Casimir bounds for a Heisenberg magnet in a field on an open chain of eight sites

Site i has spin sᵢ and spin vector Sᵢ (ħ = 1). Enclose the lowest eigenvalue E₀ of
  (a) H = 2S₁·S₂ + S₂·S₃ + S₃·S₄ + 2S₄·S₅ + S₅·S₆ + S₆·S₇ + 2S₇·S₈ − (1/2)Σᵢ Sᵢᶻ, with all spins 1/2
  (b) H = 2S₁·S₂ + S₂·S₃ + 2S₃·S₄ + 2S₄·S₅ + 2S₅·S₆ + S₆·S₇ + 2S₇·S₈ − (3/2)Σᵢ Sᵢᶻ, with spin 1/2 on sites 1, 3, 6 and 8; 1 on sites 2, 4, 5 and 7

Bounds are rounded outwards (lower ones down, upper ones up). Percentages come from the rounded numbers as printed.

(a) Giving each term its own lowest eigenvalue, E₀ ≥ −19/2. Larger blocks can do better, and the addition of angular momenta solves some of them.

If the spins of two groups of sites add up to p ≥ q, the scalar product of their spin vectors is at least −q(p + 1). Two groups of sites whose spins add up to p and q have, at total spin S, a scalar product of at least [S(S+1) − p(p+1) − q(q+1)]/2. When a block's field μ equals one of its allowed values of S, S(S+1)/2 − μS is least there. Allowing single bonds to take shares of the field, write H as the sum of the left sides in
  (3/2)S₁·S₂ ≥ −(3/2)·(1/2)·(3/2) = −9/8
  (1/2)[S₁·S₂ − (S₁ + S₂)ᶻ] ≥ (1/2)[(2 − 2·(3/4))/2 − 1] = −3/8
  S₂·S₃ ≥ −(1/2)·(3/2) = −3/4
  (1/2)S₃·S₄ ≥ −(1/2)·(1/2)·(3/2) = −3/8
  (1/2)[S₃·S₄ − (S₃ + S₄)ᶻ] ≥ −3/8
  2S₄·S₅ ≥ −2·(1/2)·(3/2) = −3/2
  (1/2)S₅·S₆ ≥ −3/8
  (1/2)[S₅·S₆ − (S₅ + S₆)ᶻ] ≥ −3/8
  S₆·S₇ ≥ −3/4
  (3/2)S₇·S₈ ≥ −9/8
  (1/2)[S₇·S₈ − (S₇ + S₈)ᶻ] ≥ −3/8
The shared terms add up: 3/2 + 1/2 = 2 for S₁·S₂, S₇·S₈; 1/2 + 1/2 = 1 for S₃·S₄, S₅·S₆. So E₀ ≥ −15/2 = −7.5.

Allowing stars (a site with some of its neighbours), write H as the sum of the left sides in
  S₁·S₂ ≥ −3/4
  (1/2)S₇·S₈ ≥ −3/8
  (1/2)[S₇·S₈ − (S₇ + S₈)ᶻ] ≥ −3/8
  (2/3)S₂·(S₁ + S₃) ≥ −(2/3)·(1/2)·2 = −2/3
  (1/3)[S₂·(S₁ + S₃) − (3/2)(S₁ + S₂ + S₃)ᶻ] ≥ (1/3)[(15/4 − 3/4 − 2)/2 − 9/4] = −7/12
  S₄·(S₃ + S₅) ≥ −(1/2)·2 = −1
  (2/3)S₅·(S₄ + S₆) ≥ −2/3
  (1/3)[S₅·(S₄ + S₆) − (3/2)(S₄ + S₅ + S₆)ᶻ] ≥ −7/12
  S₇·(S₆ + S₈) ≥ −1
Here 1 + 2/3 + 1/3 = 2 for S₁·S₂, S₄·S₅; 1/2 + 1/2 + 1 = 2 for S₇·S₈; 2/3 + 1/3 = 1 for S₂·S₃, S₅·S₆; −(1/3)·(3/2) = −1/2 for S₂ᶻ, S₁ᶻ, S₃ᶻ, S₅ᶻ, S₄ᶻ, S₆ᶻ. So E₀ ≥ −6.

For an upper bound, take the state with
  the singlets S₁·S₂ = S₄·S₅ = S₇·S₈ = −3/4
  S₃ᶻ = S₆ᶻ = 1/2
A bond between separate factors of the state gives ⟨Sᵢᶻ⟩⟨Sⱼᶻ⟩. This gives ⟨H⟩ = 2·(−3/4) + 2·(−3/4) + 2·(−3/4) − 1/2 = −5.

Hence −6 ≤ E₀ ≤ −5, a gap of 20% of the trial energy's depth below the spectrum's mean (at 0). Numerically (uncertified) E₀ ≈ −5.3504, so the lower bound has 65% of the slack.

(b) Term by term, E₀ ≥ −23.

Allowing single bonds to take shares of the field, write H as the sum of the left sides in
  S₁·S₂ ≥ −1
  S₁·S₂ − (3/2)(S₁ + S₂)ᶻ ≥ (15/4 − 3/4 − 2)/2 − 9/4 = −7/4
  S₂·S₃ ≥ −1
  S₃·S₄ ≥ −1
  S₃·S₄ − (3/2)(S₃ + S₄)ᶻ ≥ −7/4
  2S₄·S₅ ≥ −2·1·2 = −4
  S₅·S₆ ≥ −1
  S₅·S₆ − (3/2)(S₅ + S₆)ᶻ ≥ (15/4 − 2 − 3/4)/2 − 9/4 = −7/4
  S₆·S₇ ≥ −1
  S₇·S₈ ≥ −1
  S₇·S₈ − (3/2)(S₇ + S₈)ᶻ ≥ −7/4
Here 1 + 1 = 2 for S₁·S₂, S₃·S₄, S₅·S₆, S₇·S₈; −1·(3/2) = −3/2 for S₁ᶻ, S₂ᶻ, S₃ᶻ, S₄ᶻ, S₅ᶻ, S₆ᶻ, S₇ᶻ, S₈ᶻ. So E₀ ≥ −17.

Allowing stars, write H as the sum of the left sides in
  (7/10)S₁·S₂ ≥ −(7/10)·(1/2)·2 = −7/10
  (2/5)[S₁·S₂ − (3/2)(S₁ + S₂)ᶻ] ≥ (2/5)[(15/4 − 3/4 − 2)/2 − 9/4] = −7/10
  (3/2)S₃·S₄ ≥ −(3/2)·(1/2)·2 = −3/2
  (4/5)S₇·S₈ ≥ −(4/5)·(1/2)·2 = −4/5
  (3/5)[S₇·S₈ − (3/2)(S₇ + S₈)ᶻ] ≥ (3/5)[(15/4 − 2 − 3/4)/2 − 9/4] = −21/20
  (9/10)[S₂·(S₁ + S₃) − (S₁ + S₂ + S₃)ᶻ] ≥ (9/10)[(2 − 2·2)/2 − 1] = −9/5
  (1/10)S₃·(S₂ + S₄) ≥ −(1/10)·(1/2)·3 = −3/20
  (2/5)[S₄·(S₃ + S₅) − (3/2)(S₃ + S₄ + S₅)ᶻ] ≥ (2/5)[(15/4 − 2 − 15/4)/2 − 9/4] = −13/10
  S₅·(S₄ + S₆) ≥ −1·(5/2) = −5/2
  (3/5)[S₅·(S₄ + S₆) − (3/2)(S₄ + S₅ + S₆)ᶻ] ≥ (3/5)[(15/4 − 2 − 15/4)/2 − 9/4] = −39/20
  (2/5)S₆·(S₅ + S₇) ≥ −(2/5)·(1/2)·3 = −3/5
  (3/5)[S₇·(S₆ + S₈) − (S₆ + S₇ + S₈)ᶻ] ≥ (3/5)[(2 − 2·2)/2 − 1] = −6/5
Here 7/10 + 2/5 + 9/10 = 2 for S₁·S₂; −(2/5)·(3/2) − 9/10 = −3/2 for S₁ᶻ, S₂ᶻ; 3/2 + 1/10 + 2/5 = 2 for S₃·S₄; 4/5 + 3/5 + 3/5 = 2 for S₇·S₈; −(3/5)·(3/2) − 3/5 = −3/2 for S₇ᶻ, S₈ᶻ, S₆ᶻ; 9/10 + 1/10 = 1 for S₂·S₃; −9/10 − (2/5)·(3/2) = −3/2 for S₃ᶻ; 2/5 + 1 + 3/5 = 2 for S₄·S₅; −(2/5)·(3/2) − (3/5)·(3/2) = −3/2 for S₄ᶻ, S₅ᶻ; 1 + 3/5 + 2/5 = 2 for S₅·S₆; 2/5 + 3/5 = 1 for S₆·S₇. So E₀ ≥ −57/4 = −14.25.

For an upper bound, take the state with
  S₁ and S₂ coupled to spin 1/2 up, with scalar product −1 and ⟨S₁ᶻ⟩ = −1/6, ⟨S₂ᶻ⟩ = 2/3
  S₃ + S₅ (spin 3/2) and S₄ + S₆ (spin 3/2) coupled to spin 0, with scalar product −15/4
  S₇ and S₈ coupled to spin 1/2 up, with scalar product −1 and ⟨S₇ᶻ⟩ = 2/3, ⟨S₈ᶻ⟩ = −1/6
In a group of sites at its largest spin p, Sᵢ acts as sᵢ/p times the group's spin, and an inner bond gives sᵢsⱼ. The moments follow from a rule: if spins p and q are coupled to total spin S with Sᶻ = S, the first has the mean z component [S(S+1) + p(p+1) − q(q+1)]/(2S + 2). This gives ⟨H⟩ = 2·(−1) + 2·(−5/6) + 2·(−5/3) + 2·(−5/6) + 2·(−1) − 3/2 = −73/6 ≤ −12.1666.

Hence −14.25 ≤ E₀ ≤ −12.1666, a gap of 17% of the trial energy's depth below the spectrum's mean (at 0). Numerically E₀ ≈ −12.6526, so the lower bound has 77% of the slack.